A particle in a polyomino of 14 squares

· A B C · ·
D E F G H ·
I J K L M N

A to N are unit squares. Bound the lowest eigenvalue λ of the continuum −∇² in the lettered region, with ψ = 0 on its walls. Then bound the probabilities of some well-occupied squares.

Bounds, including those on probabilities, are rounded outwards (lower ones down, upper ones up). Gaps and the probabilities' ranges come from the printed bounds.

Enlarging the region lowers λ, so the enclosing 6×3 box gives λ ≥ π²(1/36 + 1/9) ≥ 1.370. Rounding it into a disc of the same area 14 also lowers it (Faber–Krahn), so λ ≥ 2.4048²π/14 ≥ 1.297. Along a wall-to-wall chord of length ℓ, the kinetic energy is at least π²/ℓ² per unit probability. Summed over the axis-parallel chords through a point, 1/ℓ² is 1/36 + 1/9 = 5/36 in J, K and L; 1/25 + 1/9 = 34/225 in E, F and G; 1/9 + 1/9 = 2/9 in A, B and C; 1/36 + 1/4 = 5/18 in I and M; 1/25 + 1/4 = 29/100 in D and H; 1/36 + 1 = 37/36 in N. So λ ≥ 5π²/36 ≥ 1.370.

The inscribed 3×3 rectangle ABCEFGJKL gives λ ≤ 2π²/9 ≤ 2.194. A better trial state mixes the normalized ground states of two rectangles, each extended by zero: u₁ on ABCEFGJKL (3×3, level 2.194) and u₂ on DEFGHIJKLM (5×2, level 2.863). Where they overlap, (∫uᵢuⱼ, ∫∇uᵢ·∇uⱼ) is (0.733, 1.10) for u₁u₂. These are rounded to the safe side, and ψ = 2u₁ + u₂ has ∫ψ² ≥ 7.932 and ∫|∇ψ|² ≤ 16.039, so λ ≤ 2.023.

Hersch's method gives each shared edge its own number p, and adds p∫ψ² over that edge to the energy on one side and −p∫ψ² on the other, which changes nothing in total. Each square then separates into intervals with these Robin coefficients at their ends (∞ at walls), and λ is at least the lowest square's level. The table gives each interval's two coefficients and its ground state, with rounded constants and coordinates measured within the square, and adds up the exact levels, each rounded down.

square | x ends: ground state | y ends: ground state | level ≥
A | (∞, −0.37): sin(1.29x) | (−0.98, ∞): sin(0.244(1−y)) | 1.668 + 0.059 = 1.727
B | (0.37, 0.36): cos(0.829x − 0.42) | (−0.63, ∞): sin(1.02(1−y)) | 0.687 + 1.031 = 1.718
C | (−0.36, ∞): sin(1.30(1−x)) | (−0.99, ∞): sin(0.173(1−y)) | 1.692 + 0.029 = 1.721
D | (∞, −1.48): sinh(1.26x) | (0.46, ∞): sin(1.82(1−y)) | −1.586 + 3.307 = 1.721
E | (1.48, −0.35): sin(0.664x + 0.42) | (0.49, 0.98): cos(1.13y − 0.41) | 0.440 + 1.268 = 1.708
F | (0.35, 0.33): cos(0.802x − 0.41) | (0.55, 0.63): cos(1.04y − 0.49) | 0.643 + 1.071 = 1.714
G | (−0.33, 1.38): sin(0.661(1−x) + 0.45) | (0.49, 0.99): cos(1.13y − 0.41) | 0.437 + 1.275 = 1.712
H | (−1.38, ∞): sinh(1.11(1−x)) | (0.25, ∞): sin(1.72(1−y)) | −1.231 + 2.942 = 1.711
I | (∞, −0.91): sin(0.515x) | (∞, −0.46): sin(1.21y) | 0.265 + 1.455 = 1.720
J | (0.91, −0.26): sin(0.582x + 0.57) | (∞, −0.49): sin(1.18y) | 0.338 + 1.382 = 1.720
K | (0.26, 0.24): cos(0.693x − 0.36) | (∞, −0.55): sin(1.11y) | 0.479 + 1.234 = 1.713
L | (−0.24, 0.84): cos(0.575x + 0.40) | (∞, −0.49): sin(1.18y) | 0.330 + 1.382 = 1.712
M | (−0.84, 2.87): sinh(0.478(1−x) + 0.17) | (∞, −0.25): sin(1.39y) | −0.229 + 1.941 = 1.712
N | (−2.87, ∞): sinh(2.85(1−x)) | (∞, ∞): sin(πy) | −8.128 + 9.869 = 1.741

Hence λ ≥ 1.708, set by E. Subdividing tightens this. Each row below uses the optimal p on its grid for the lower bound, and Rayleigh–Ritz with piecewise biquadratic functions for the upper one. Graded parts grow as 1:3:5:… from both ends.

parts per side | numbers p | functions | lower | upper | gap/upper | time
1 | 19 | 39 | 1.714 | 1.795 | 4.5% | 9 ms
2 equal | 94 | 189 | 1.744 | 1.785 | 2.3% | 20 ms
4 equal | 412 | 825 | 1.762 | 1.782 | 1.1% | 50 ms
8 equal | 1720 | 3441 | 1.7720 | 1.7803 | 0.47% | 0.2 s
8 graded | 1720 | 3441 | 1.7752 | 1.7796 | 0.25% | 0.2 s
16 graded | 7024 | 14049 | 1.7781 | 1.7795 | 0.079% | 1.0 s

The certificate's 1.708 closes 83% of the gap between the chords' 1.370 and the upper bound 1.7795.

Add a potential ±v where the ground state has probability P. As a trial state it gives λ(±v) ≤ λ ± vP, so with λ ≤ 1.7795, Hersch's lower bounds on λ(+v) and λ(−v) confine P.

place | v | λ(+v) ≥ | λ(−v) ≥ | proved range of P | best trial state
F | 0.2 | 1.8345 | 1.7184 | 27.5% to 30.6% | 29.1%
G | 0.2 | 1.8060 | 1.7466 | 13.2% to 16.5% | 14.8%
E | 0.2 | 1.8055 | 1.7471 | 13.0% to 16.2% | 14.6%
K | 0.5 | 1.8260 | 1.7233 | 9.3% to 11.3% | 10.3%